A Delsarte–Yudin test of the harmonic frame {0, 1, 2, 4, 7} modulo 11 as a ground state of 1/(r² + 1)² on ℂP⁴

N = 11 pure states of a system with 5 levels act as classical particles. Unit vectors x and y have the distance r = √(1 − |⟨x,y⟩|²). The energy E sums 1/(r² + 1)² over all 55 pairs, and E₀ is its minimum. The candidate is the states with amplitudes ω^(ja)/√5, where ω = exp(2πi/11), a runs over 0, 1, 2, 4, 7, and j = 0, …, 10.

Bounds are rounded outwards (lower ones down, upper ones up).

Among the a, the differences 1, 2, …, 5 modulo 11 occur 2, 2, 2, 2, 2 times. So |Σ ω^(ja)|² = 3, 3, 3, 3, 3 for j = 1, …, 5, and dividing by 25 gives the squared overlaps.

With t = |⟨x,y⟩|², a pair has f(t) = 1/(2 − t)². The zonal polynomials of ℂP⁴ are P₁ = (5t − 1)/4, P₂ = (21t² − 12t + 1)/10, P₃ = (84t³ − 84t² + 21t − 1)/20, … Decimals are calculated from unrounded values, and then rounded.
t | partners n | f | P₁ | P₂ | P₃
3/25 | 10 | 625/2209 | −1/10 | −43/3125 | 3559/156250
So E/N = ½ Σ n f = 3125/2209. The candidate's structure factors S_k = 1 + Σ n P_k are S₁ = 0, S₂ = 539/625, S₃ = 19184/15625, so it's a 1-design. Any configuration's S_k are sums of squares, and for h = Σ c_k P_k,
2E/N = 11c₀ − h(1) + Σ n (f − h) + Σ_(k≥1) c_k S_k.
A bound needs h ≤ f and c₁, c₂, … ≥ 0.

Equality needs h to touch f at the candidate's value of t, tangentially. That takes degree 1, which the design's strength covers. At t = 3/25, f = 625/2209 and f′ = 31250/103823, so the tangent is h = 31875/103823 + (25000/103823) P₁. The slack f − h = (625/103823)(t − 3/25)²(147 − 50t)/(2 − t)² is nonnegative on [0, 1).

Hence E₀/N ≥ (11c₀ − h(1))/2 = (11 × 31875/103823 − 56875/103823)/2. Both slack sums vanish exactly on the candidate, so it is a ground state, and 1.414667 ≤ E₀/N ≤ 1.414668. Newton's products have no negative coefficient on P₁, P₂, …, so the proof works for every f with nonnegative derivatives: the candidate is universally optimal in Cohn and Kumar's sense.